Cutting a 16-site piece of the square lattice into fragments: lower bounds in the Hubbard model

The sites, with one orbital each, lie on a square grid:

 1   2   3   4
 5   6   7   8   9
    10      11  12
    13  14
    15  16

The 20 nearest-neighbour bonds are 1–2–3–4, 5–6–7–8–9, 11–12, 13–14, 15–16, 1–5, 2–6, 3–7, 4–8, 6–10, 8–11, 9–12, 10–13, 13–15 and 14–16. The Hamiltonian is H = −t Σ hᵢⱼ + Σ εᵢnᵢ + U Σ nᵢ↑nᵢ↓, where hᵢⱼ = Σσ (c†ᵢσ cⱼσ + h.c.) hops along a bond. Here t = 1 and U = 4, so energies are in units of t. The site energy εᵢ is 1 on site 7, and 0 elsewhere.

We bound E₀, the lowest energy of this finite lattice model with eight electrons, using interacting pieces of at most six sites.

Bounds are rounded outwards (lower ones down, upper ones up, after a tiny safety margin that can shift even round values), unless marked “about”. Gaps and percentages come from the printed numbers.

From above, the best determinant found, with Sᶻ = 1, gives −12.536 and a matrix-product state of bond dimension 200 gives E₀ ≤ −13.872, with a hopping energy of −15.7. For a lower bound, put xᵢ = nᵢ − 1 and qᵢ = xᵢ²/2. Since Σxᵢ = −8, the on-site terms equal 4Σqᵢ + x₇ − 15, and any multiple μ(Σxᵢ + 8) can be subtracted. If H is cut into pieces, E₀ is at least the sum of their lowest eigenvalues, each taken over all electron numbers N and spins S (Anderson's bound).

Start with the bonds. Each term is shared equally among those of the 20 pieces that contain it. Here μ = −3.6, which leaves a constant of 13.8. Like pieces share a row.

piece | how many | N, S | energy ≥
−h₁₂ + 2q₁ + (4/3)q₂ + 1.8x₁ + 1.2x₂ | 5 | 1, 1/2 | −1.676
−h₁₅ + 2(q₁ + q₅) + 1.8(x₁ + x₅) | 5 | 1, 1/2 | −1.801
−h₂₃ + (4/3)(q₂ + q₃) + 1.2(x₂ + x₃) | 1 | 1, 1/2 | −1.534
−h₂₆ + (4/3)q₂ + q₆ + 1.2x₂ + 0.9x₆ | 1 | 2, 0 | −1.513
−h₃₇ + (4/3)(q₃ + q₇) + 1.2x₃ + (23/15)x₇ | 1 | 1, 1/2 | −1.714
−h₄₈ + 2q₄ + q₈ + 1.8x₄ + 0.9x₈ | 5 | 1, 1/2 | −1.620
−h₆₇ + q₆ + (4/3)q₇ + 0.9x₆ + (23/15)x₇ | 2 | 1, 1/2 | −1.661

So E₀ ≥ 13.8 − 5×1.676 − 5×1.801 − 1.534 − 1.513 − 1.714 − 5×1.620 − 2×1.661 = −19.768. The pieces' ground states disagree: ⟨q₂⟩ is 0.183 in {2, 6} but 0.250 in {2, 3} (the symmetry-averaged trial state has 0.284). Moving a little of a term to the piece where it contributes the higher energy raises the sum.

The next table tunes the shares, then adds a free-electron piece that spans the whole graph (its minimum is −Σ|one-electron levels|), and then lets overlapping pieces trade terms Sᵢ·Sⱼ, xᵢxⱼ and longer hops that cancel in the sum. Each entry has its own tuned μ. A linking piece is a bond that those rings miss, with its neighbours if that makes at most six.

pieces | how many | sites in each | equal | tuned | free piece | trades | gap/hopping energy | seconds
bonds | 20 | 2 | −19.75 | −19.58 | −16.36 | −16.36 | 16% | 3.0
stars (a site and its neighbours) | 16 | 3–5 | −18.79 | −16.68 | −15.57 | −14.84 | 6.2% | 5.4
connected triples | 34 | 3 | −18.92 | −17.73 | −15.75 | −15.30 | 9.1% | 12
squares with linking pieces | 7 | 4–6 | −17.24 | −16.65 | −15.55 | −15.14 | 8.1% | 6.5
connected sets of four | 53 | 4 | −18.64 | −16.98 | −15.62 | −14.81 | 6.0% | 72
fused squares (joined in pairs where they share a bond) with linking pieces | 6 | 4–6 | −16.14 | −15.46 | −15.19 | −14.82 | 6.0% | 10

For the connected sets of four, the three steps remove 35%, 29% and 17% of the equal shares' gap. The stars end above the squares with linking pieces, although the latter have up to six sites. Without the free piece, the tuned bonds, stars, connected triples, squares with linking pieces and connected sets of four do worse than simply dropping U, which gives about −16.50.

Here is a whole certificate on the fused squares with linking pieces, with the shares from the column “free piece” rounded. Here μ = −2.5, which leaves a constant of 5. A piece's slack is its mean in the trial state less its bound.

piece | copies | N, S | energy ≥ | slack
−0.75h₁₂ − 0.8h₁₅ − 0.45h₂₃ − 0.5h₂₆ − 0.1h₃₇ − 0.6h₅₆ − 0.3h₆₇ + 4q₁ + 3.3q₂ + 0.25q₃ + 3.75q₅ + 2.35q₆ + 0.6q₇ + 2.3x₁ + 1.8x₂ + 0.25x₃ + 2.2x₅ + 1.05x₆ + 0.4x₇ | 1 | 3, 1/2 | −2.956 | 0.183
−0.35h₂₃ − 0.05h₂₆ − 0.75h₃₄ − 0.5h₃₇ − 0.4(h₄₈ + h₇₈) − 0.25h₆₇ + 0.5q₂ + 3.75q₃ + 4q₄ + 0.05q₆ + 3.35q₇ + 1.8q₈ + 0.3x₂ + 1.85x₃ + 2.1(x₄ + x₇) + 0.05x₆ + 0.8x₈ | 1 | 4, 0 | −2.183 | 0.196
−0.1(h₂₆ + h₅₆ + h₁₀,₁₃) − 0.05h₆₇ − 0.2h₆,₁₀ + 0.2q₂ + 0.25q₅ + 1.1q₆ + 0.05q₇ + 0.9q₁₀ + 0.1(x₂ + x₅) + 0.6x₆ + 0.05(x₇ + x₁₃) + 0.5x₁₀ | 1 | 3, 1/2 | −0.487 | 0.081
−0.4h₆,₁₀ − 0.6h₁₀,₁₃ − 0.55(h₁₃,₁₄ + h₁₃,₁₅) + 0.5q₆ + 3.1q₁₀ + 3.65q₁₃ + 1.4(q₁₄ + q₁₅) + 0.3x₆ + 1.7x₁₀ + 2.15x₁₃ + 0.85(x₁₄ + x₁₅) | 1 | 3, 1/2 | −2.065 | 0.219
−0.35(h₈₉ + h₈,₁₁) − 0.65(h₉,₁₂ + h₁₁,₁₂) + 2.2q₈ + 4(q₉ + q₁₁ + q₁₂) + 0.65x₈ + 1.95(x₉ + x₁₁) + 2.1x₁₂ | 1 | 2, 0 | −1.418 | 0.161
−0.2(h₁₃,₁₄ + h₁₃,₁₅) − 0.85(h₁₄,₁₆ + h₁₅,₁₆) + 0.35q₁₃ + 2.6(q₁₄ + q₁₅) + 4q₁₆ − 0.05x₁₃ + 1.5(x₁₄ + x₁₅) + 2.4x₁₆ | 1 | 3, 1/2 | −2.077 | 0.101
−0.25(h₁₂ + h₃₄ + h₁₃,₁₄ + h₁₃,₁₅) − 0.2(h₁₅ + h₂₃) − 0.35(h₂₆ + h₉,₁₂ + h₁₁,₁₂) − 0.4(h₃₇ + h₆₇ + h₆,₁₀) − 0.6(h₄₈ + h₇₈) − 0.3(h₅₆ + h₁₀,₁₃) − 0.65(h₈₉ + h₈,₁₁) − 0.15(h₁₄,₁₆ + h₁₅,₁₆) + 0.2(x₁ + x₅) + 0.3(x₂ + x₁₀) + 0.4(x₃ + x₄ + x₁₂) + 0.5x₆ + 0.95x₇ + 1.05x₈ + 0.55(x₉ + x₁₁) + 0.35x₁₃ + 0.15(x₁₄ + x₁₅) + 0.1x₁₆ | 1 | free | −9.060 | 0.433

So E₀ ≥ 5 − 2.956 − 2.183 − 0.487 − 2.065 − 1.418 − 2.077 − 9.060 = −15.246. The slacks add up to 1.374, which is this certificate's gap, and 32% of that lies in the free piece. The best entry in the table of all the cuts gives −14.81 ≤ E₀ ≤ −13.872.